Quantum Max Cut on a 4-regular graph with 12 vertices and 24 edges

On 12 qubits, hᵢⱼ = (1 − SWAPᵢⱼ)/2 projects on a singlet. Bound the top eigenvalue λ of Σ hᵢⱼ over the 24 edges 1–2, 1–3, 1–6, 1–12, 2–3, 2–5, 2–9, 3–4, 3–8, 4–5, 4–6, 4–10, 5–6, 5–11, 6–7, 7–8, 7–10, 7–11, 8–9, 8–12, 9–10, 9–12, 10–11, 11–12.

Bounds are rounded outwards (lower ones down, upper ones up). Percentages come from the printed bounds, and the share of λ that the matching achieves is rounded down.

Any state's score bounds λ from below. A maximum cut, {1,3,5,7,9,10,12} | {2,4,6,8,11}, misses 1–3, 1–12, 4–6, 7–10, 9–10, 9–12, and scores 18/2 as a product state. Singlets on the matching 1–12, 2–9, 3–8, 4–10, 5–11, 6–7 leave 1/4 on the other edges, and score 6 + 18/4 = 10.5.

From above, a star of d edges has Σh ≤ (d+1)/2, so the positive parts of 2⟨h⟩ − 1 form a fractional matching. Its dual, yᵢ + yⱼ ≥ 1 with y = 1/2 on every vertex, gives λ ≤ (24 + 6)/2 = 15.

Squares of Hermitian operators are nonnegative, and expand by h² = h and {hᵢⱼ, hᵢₖ} = (hᵢⱼ + hᵢₖ − hⱼₖ)/2. Images are under the 24 symmetries generated by (1 2)(4 8)(5 12)(6 9)(7 10), (1 3 2)(4 5 6)(7 10 11)(8 9 12) and (1 4)(2 5)(3 6)(7 8)(9 11)(10 12).
  (6 − 2(h₁,₂ + h₁,₃) − 3(h₁,₆ + h₁,₁₂))² = 36 − 12(h₁,₂ + h₁,₃) − 16.5(h₁,₆ + h₁,₁₂) − 2h₂,₃ − 3(h₂,₆ + h₂,₁₂ + h₃,₆ + h₃,₁₂) − 4.5h₆,₁₂, weight 6, 12 images
  (3 − 2(h₁,₂ + h₁,₃ + h₂,₃))² = 9 − 6(h₁,₂ + h₁,₃ + h₂,₃), weight 7, 4 images
The weighted sum is ≥ 0, with constant 12×6×36 + 4×7×9 = 2844. Dropping non-edges, each coefficient of −h should reach 198:
  12 edges like 1–2: 2×6×12 + 6×2 + 7×6 = 198
  12 edges like 1–6: 2×6×16.5 = 198
So λ ≤ 2844/198 < 14.3637.

Diagonalization certifies 12.7618 ≤ λ ≤ 12.7619. Measured from the lower end, the stars are 18% off and these squares 13%. At level k of a hierarchy, a semidefinite program finds the best sum of squares of degree-k polynomials in Paulis or swaps:
  Pauli level 1 (6 moments): λ ≤ 18.2943, 43% off
  swap level 1 (90 moments): λ ≤ 13.2490, 3.8% off
  Pauli level 2 (90 moments, 0.1 s): λ ≤ 13.0121, 2.0% off

Uncertified ⟨h⟩ at swap level 1 (in brackets, the top eigenstate), for one edge of each symmetry class: 0.47 (0.45) on 1–2, 0.63 (0.61) on 1–6.

Total spin 6 scores 0. For each lower total spin S, the top eigenvalue, and its bound from swap level 1 with ⟨hS²⟩ = S(S+1)⟨h⟩ imposed:
  S = 5, irrep [11,1], dimension 12 − 1 = 11: x/2 ≈ 3.366, where x² − 10x + 22 = 0; bound 3.611
  S = 4, irrep [10,2], dimension 66 − 12 = 54: 6.374; bound 6.889
  S = 3, irrep [9,3], dimension 220 − 66 = 154: 8.798; bound 9.507
  S = 2, irrep [8,4], dimension 495 − 220 = 275: 10.820; bound 11.430
  S = 1, irrep [7,5], dimension 792 − 495 = 297: 12.067; bound 12.700
  S = 0, irrep [6,6], dimension 924 − 792 = 132: 12.762; bound 13.233
Only S = 0 has a bound reaching λ.

By the printed squares alone, the matching achieves 10.5/14.3637 ≥ 73.1% of λ.